Masses 1, 1, 2 and 5 with charges 3, 3, 2 and 1 in a 3D trap, at coupling 0.2

In the 3D continuum (ħ = 1), with no exchange symmetry imposed,
H = p₁²/2 + p₂²/2 + p₃²/4 + p₄²/10 + 3r₁²/2 + 3r₂²/2 + r₃² + r₄²/2 + 1.8/r₁₂ + 1.2/r₁₃ + 0.6/r₁₄ + 1.2/r₂₃ + 0.6/r₂₄ + 0.4/r₃₄.
Bound the lowest energy E.

Final and intermediate bounds are rounded outwards (lower ones down, upper ones up), with their coefficients rounded in the safe direction. Gaps come from the printed bounds.

1. No repulsion. Dropping the positive repulsion leaves independent oscillators, so E ≥ (3/2)(√3 + √3 + 1 + √5/5) ≥ 7.366.

2. Tangents. By convexity in r², g/r ≥ 3g/(2d) − gr²/(2d³):
d = 1.6: 1.8/r₁₂ ≥ 1.6875 − 0.440r₁₂²/2
d = 1.5: 1.2/r₁₃ ≥ 1.2 − 0.356r₁₃²/2
d = 1.5: 0.6/r₁₄ ≥ 0.6 − 0.178r₁₄²/2
d = 1.5: 1.2/r₂₃ ≥ 1.2 − 0.356r₂₃²/2
d = 1.5: 0.6/r₂₄ ≥ 0.6 − 0.178r₂₄²/2
d = 1.5: 0.4/r₃₄ ≥ 0.4 − 0.119r₃₄²/2
The potential is then at least 5.6875 + Σ Kᵢⱼrᵢ·rⱼ/2, with K = [2.026, 0.44, 0.356, 0.178; 0.44, 2.026, 0.356, 0.178; 0.356, 0.356, 1.169, 0.119; 0.178, 0.178, 0.119, 0.525].

3. A sum of squares. For symmetric B and the mass matrix M, Σ ‖(∇ⱼ + (Br)ⱼ)ψ‖²/(2mⱼ) ≥ 0 says that the kinetic energy plus r·BM⁻¹Br/2 is at least (3/2)Σ Bᵢᵢ/mᵢ. B = [1.4, 0.15, 0.15, 0.09; 0.15, 1.4, 0.15, 0.09; 0.15, 0.15, 1.48, 0.09; 0.09, 0.09, 0.09, 1.56] leaves
K − BM⁻¹B = [0.03063, 0.00713, 0.01088, 0.00367; 0.00713, 0.03063, 0.01088, 0.00367; 0.01088, 0.01088, 0.02718, −0.00268; 0.00367, 0.00367, −0.00268, 0.01803],
which is diagonally dominant, hence nonnegative. Dropping it, E ≥ 5.6875 + (3/2)(1.4 + 1.4 + 1.48/2 + 1.56/5) ≥ 11.465.

4. A Gaussian trial state. In exp(−r·Cr/20), ⟨pᵢ²⟩ = 0.15Cᵢᵢ, and each Cartesian component has the covariance 5C⁻¹. A component of rᵢⱼ has the variance σ² = 5(C⁻¹ᵢᵢ + C⁻¹ⱼⱼ − 2C⁻¹ᵢⱼ), and ⟨1/rᵢⱼ⟩ = √(2/π)/σ. Take C = [13, 2, 2, 1; 2, 13, 2, 1; 2, 2, 14, 1; 1, 1, 1, 14], whose leading minors are 13, 165, 2222, 30723, with C⁻¹ = [2469, −324, −297, −132; −324, 2469, −297, −132; −297, −297, 2288, −121; −132, −132, −121, 2222]/30723.
Kinetic energy: 0.075(13 + 13 + 14/2 + 14/5) = 2.685
Trap: (15/2)(3·2469 + 3·2469 + 2·2288 + 2222)/30723 ≤ 5.2759
Repulsion: √(12289.2/π)·(1.8/√5586 + 1.2/√5351 + 0.6/√4955 + 1.2/√5351 + 0.6/√4955 + 0.4/√4752) ≤ 4.9875
So E ≤ 2.685 + 5.2759 + 4.9875 ≤ 12.949.

Result: 11.465 ≤ E ≤ 12.949. The gap is 26.6% of the trial energy's rise above step 1, 5.583.

Second case. With no exchange symmetry imposed,
H = p₁²/2 + p₂²/2 + p₃²/4 + p₄²/10 + 3r₁²/2 + 3r₂²/2 + r₃² + r₄²/2 + 4.5/r₁₂ + 3/r₁₃ + 1.5/r₁₄ + 3/r₂₃ + 1.5/r₂₄ + 1/r₃₄.

1. No repulsion. Dropping the positive repulsion leaves independent oscillators, so E ≥ (3/2)(√3 + √3 + 1 + √5/5) ≥ 7.36.

2. Tangents. By convexity in r², g/r ≥ 3g/(2d) − gr²/(2d³):
d = 1.8: 4.5/r₁₂ ≥ 3.75 − 0.772r₁₂²/2
d = 1.8: 3/r₁₃ ≥ 2.5 − 0.515r₁₃²/2
d = 2: 1.5/r₁₄ ≥ 1.125 − 0.188r₁₄²/2
d = 1.8: 3/r₂₃ ≥ 2.5 − 0.515r₂₃²/2
d = 1.8: 1.5/r₂₄ ≥ 1.25 − 0.258r₂₄²/2
d = 2: 1/r₃₄ ≥ 0.75 − 0.125r₃₄²/2
The potential is then at least 11.875 + Σ Kᵢⱼrᵢ·rⱼ/2, with K = [1.525, 0.772, 0.515, 0.188; 0.772, 1.455, 0.515, 0.258; 0.515, 0.515, 0.845, 0.125; 0.188, 0.258, 0.125, 0.429].

3. A sum of squares. B = [1.17, 0.32, 0.25, 0.09; 0.32, 1.14, 0.25, 0.16; 0.25, 0.25, 1.19, 0.07; 0.09, 0.16, 0.07, 1.38] leaves
K − BM⁻¹B = [0.02083, −0.00133, −0.00751, −0.00209; −0.00133, 0.01663, −0.00099, −0.00611; −0.00751, −0.00099, 0.01097, 0.00153; −0.00209, −0.00611, 0.00153, 0.01197],
which is diagonally dominant, hence nonnegative. Dropping it, E ≥ 11.875 + (3/2)(1.17 + 1.14 + 1.19/2 + 1.38/5) ≥ 16.64.

4. A Gaussian trial state. Take C = [11, 3, 3, 2; 3, 11, 3, 2; 3, 3, 10, 1; 2, 2, 1, 9], whose leading minors are 11, 112, 976, 8224, with C⁻¹ = [870, −158, −200, −136; −158, 870, −200, −136; −200, −200, 944, −16; −136, −136, −16, 976]/8224.
Kinetic energy: 0.075(11 + 11 + 10/2 + 9/5) = 2.16
Trap: (15/2)(3·870 + 3·870 + 2·944 + 976)/8224 ≤ 7.373
Repulsion: √(3289.6/π)·(4.5/√2056 + 3/√2214 + 1.5/√2118 + 3/√2214 + 1.5/√2118 + 1/√1952) ≤ 10.180
So E ≤ 2.16 + 7.373 + 10.180 ≤ 19.72.

Result: 16.64 ≤ E ≤ 19.72. The gap is 24.9% of the trial energy's rise above step 1, 12.36.